Completing the square for a sum of exponentials

(a) A particle in three dimensions has H = −∇² + V with V = −8e^(−r) − 16e^(−3r) (ħ²/2m = 1). E₀ is its lowest energy. Bound E₀ from below by factorizing H, and from above by a trial state.
(b) As in (a), with V = −36e^(−r) − 16e^(−3r).

Bounds are rounded outwards (lower ones down, upper ones up). Gaps, and the percentages by which bounds miss, come from the rounded numbers as printed.

(a) The ground state has no node, so work among s states. On u = rψ, with u(0) = 0, H acts as −u″ + Vu. Put z = 1 − e^(−r) ∈ (0, 1), so that z′ = 1 − z and V = −24 + 56z − 48z² + 16z³.

For real W(r), integrating ‖u′ + Wu‖² by parts gives H = A†A + U, with A = d/dr + W and U = V + W′ − W² (it is enough to treat u that vanish near r = 0). As A†A ≥ 0, E₀ ≥ inf U, and a number lies under U if the difference can be written with no negative term.

With W = a/z, U = −(a² + a)/z² + a/z − 24 + 56z − 48z² + 16z³, and inf U is largest near a = −0.391. For W = −1/(2z),
  W′ = 1/(2z²) − 1/(2z) and W² = 1/(4z²)
  U = 1/(4z²) − 1/(2z) − 24 + 56z − 48z² + 16z³
  z²(U + 35/3) = 1/4 − z/2 − 37z²/3 + 56z³ − 48z⁴ + 16z⁵ = (z − 1/4)²[16z(z − 5/4)² + 31/16 + 10z] + (275/48)(z − 3/20)² ≥ 0
so E₀ ≥ −35/3 > −11.667.

With W = a/z + b, U = −(a² + a)/z² + (a − 2ab)/z − b² − 24 + 56z − 48z² + 16z³, and inf U is largest near a = −1.00 and b = 2.51. For W = 5/2 − 1/z,
  W′ = 1/z² − 1/z and W² = 1/z² − 5/z + 25/4
  U = 4/z − 121/4 + 56z − 48z² + 16z³
  z(U + 37/8) = 4 − 205z/8 + 56z² − 48z³ + 16z⁴ = (z − 3/8)²[16(z − 9/8)² + 9/2] + 2(z − 1/2)² + 5/256 ≥ 0
so E₀ ≥ −37/8 = −4.625.

With W = a/z + b + kz + sz², U = −(a² + a)/z² + (a − 2ab)/z − 2ak − b² + k − 24 + (−2as − 2bk − k + 2s + 56)z − (2bs + k² + 2s + 48)z² + (16 − 2ks)z³ − s²z⁴, and inf U is largest near a = −1.00, b = 0.874, k = 4.38 and s = −2.80. For W = −1/z + 13/15 + 22z/5 − 14z²/5,
  W′ = 1/z² − 1/z + 22/5 − 10z + 28z²/5 and W² = 1/z² − 26/(15z) − 1811/225 + 992z/75 + 1088z²/75 − 616z³/25 + 196z⁴/25
  U = 11/(15z) − 2599/225 + 2458z/75 − 4268z²/75 + 1016z³/25 − 196z⁴/25
  z(U + 341/100) = 11/15 − 7327z/900 + 2458z²/75 − 4268z³/75 + 1016z⁴/25 − 196z⁵/25 = (z − 1/4)²[(z − 2/3)²(334/15 − 196z/25) + 4(z − 293/480)² + 133/172800] + (1/16)(z − 7/12)² + 1/2880 + 59z/14400 ≥ 0
so E₀ ≥ −341/100 = −3.41.

Upper bound. The mean energy of any trial state is at least E₀. The state u = z e^(−ar) has ⟨zⁿ⁺¹⟩/⟨zⁿ⟩ = (n + 3)/(2a + n + 3), and kinetic energy a(a + 1). So ⟨H⟩ = a(a + 1) − 24 + 168/(2a + 3) − 288/((a + 2)(2a + 3)) + 480/((a + 2)(2a + 3)(2a + 5)), which has a minimum near a = 1.29, and a = 4/3 gives E₀ ≤ 28/9 − 24 + 504/17 − 1296/85 + 1296/391 < −3.174.

So −3.410 ≤ E₀ ≤ −3.174, a gap of 7.1% of the binding energy. Numerically (uncertified) E₀ ≈ −3.3011. On the same scale the lower bounds −11.667, −4.625 and −3.410 miss it by 253%, 40% and 3.3%, and the upper by 3.9%. In the numerical state, and for the last W, ⟨A†A⟩ makes up 2% of E₀ + 341/100 and ⟨U + 341/100⟩ the other 98%.

(b) Put z = 1 − e^(−r) ∈ (0, 1), so that z′ = 1 − z and V = −52 + 84z − 48z² + 16z³.

With W = a/z, U = −(a² + a)/z² + a/z − 52 + 84z − 48z² + 16z³, and inf U is largest near a = −0.409. For W = −1/(2z),
  W′ = 1/(2z²) − 1/(2z) and W² = 1/(4z²)
  U = 1/(4z²) − 1/(2z) − 52 + 84z − 48z² + 16z³
  z²(U + 1889/54) = 1/4 − z/2 − 919z²/54 + 84z³ − 48z⁴ + 16z⁵ = (z − 1/6)²[16z(z − 4/3)² + 131/18 + 368z/9] + 31/648 ≥ 0
so E₀ ≥ −1889/54 > −34.982.

With W = a/z + b, U = −(a² + a)/z² + (a − 2ab)/z − b² − 52 + 84z − 48z² + 16z³, and inf U is largest near a = −1.00 and b = 3.27. For W = 3 − 1/z,
  W′ = 1/z² − 1/z and W² = 1/z² − 6/z + 9
  U = 5/z − 61 + 84z − 48z² + 16z³
  z(U + 116/5) = 5 − 189z/5 + 84z² − 48z³ + 16z⁴ = 16(z² − 3z/2 + 3/8)² + 36(z − 11/40)² + 11/400 ≥ 0
so E₀ ≥ −116/5 = −23.2.

With W = a/z + b + kz + sz², U = −(a² + a)/z² + (a − 2ab)/z − 2ak − b² + k − 52 + (−2as − 2bk − k + 2s + 84)z − (2bs + k² + 2s + 48)z² + (16 − 2ks)z³ − s²z⁴, and inf U is largest near a = −1.00, b = 0.801, k = 8.22 and s = −4.49. For W = −1/z + 4/5 + 247z/30 − 9z²/2,
  W′ = 1/z² − 1/z + 247/30 − 517z/30 + 9z² and W² = 1/z² − 8/(5z) − 1187/75 + 1663z/75 + 54529z²/900 − 741z³/10 + 81z⁴/4
  U = 3/(5z) − 1397/50 + 6689z/150 − 89629z²/900 + 901z³/10 − 81z⁴/4
  z(U + 18583/960) = 3/5 − 41197z/4800 + 6689z²/150 − 89629z³/900 + 901z⁴/10 − 81z⁵/4 = (z − 1/2)²[(z − 1/5)²(239/4 − 81z/4) + 11/3600 + 5z/144 + 2z²] + (1/16)(z − 1/6)² ≥ 0
so E₀ ≥ −18583/960 > −19.358.

Upper bound. The state u = z e^(−ar) has ⟨zⁿ⁺¹⟩/⟨zⁿ⟩ = (n + 3)/(2a + n + 3), and kinetic energy a(a + 1). So ⟨H⟩ = a(a + 1) − 52 + 252/(2a + 3) − 288/((a + 2)(2a + 3)) + 480/((a + 2)(2a + 3)(2a + 5)), which has a minimum near a = 2.26, and a = 2 gives E₀ ≤ 6 − 52 + 36 − 72/7 + 40/21 = −386/21 < −18.380.

A more flexible state does better. Take u = (1 + 6z)φ with φ = z e^(−7r/2), so that u′/φ = 1/z + 15/2 − 33z. Averaging over the normalized φ², ⟨zⁿ⁺¹⟩/⟨zⁿ⟩ = (n + 3)/(n + 10), so ⟨1/z²⟩ = 36, ⟨1/z⟩ = 9/2, ⟨z⟩ = 3/10, ⟨z²⟩ = 6/55, ⟨z³⟩ = 1/22, ⟨z⁴⟩ = 3/143 and ⟨z⁵⟩ = 3/286. Then
  norm = ⟨1 + 12z + 36z²⟩ = 1 + 18/5 + 216/55 = 469/55
  kinetic = ⟨1/z² + 15/z − 39/4 − 495z + 1089z²⟩ = 36 + 135/2 − 39/4 − 297/2 + 594/5 = 1281/20
  potential = ⟨−52 − 540z − 912z² + 2464z³ − 1536z⁴ + 576z⁵⟩ = −52 − 162 − 5472/55 + 112 − 4608/143 + 864/143 = −12522/55
and E₀ ≤ (1281/20 − 12522/55)/(469/55) = −35997/1876 < −19.188.

So −19.358 ≤ E₀ ≤ −19.188, a gap of 0.88% of the binding energy. Numerically (uncertified) E₀ ≈ −19.2124. On the same scale the lower bounds −34.982, −23.200 and −19.358 miss it by 82%, 21% and 0.76%, and the upper bounds −18.380 and −19.188 by 4.3% and 0.13%. In the numerical state, and for the last W, ⟨A†A⟩ makes up 1% of E₀ + 18583/960 and ⟨U + 18583/960⟩ the other 99%.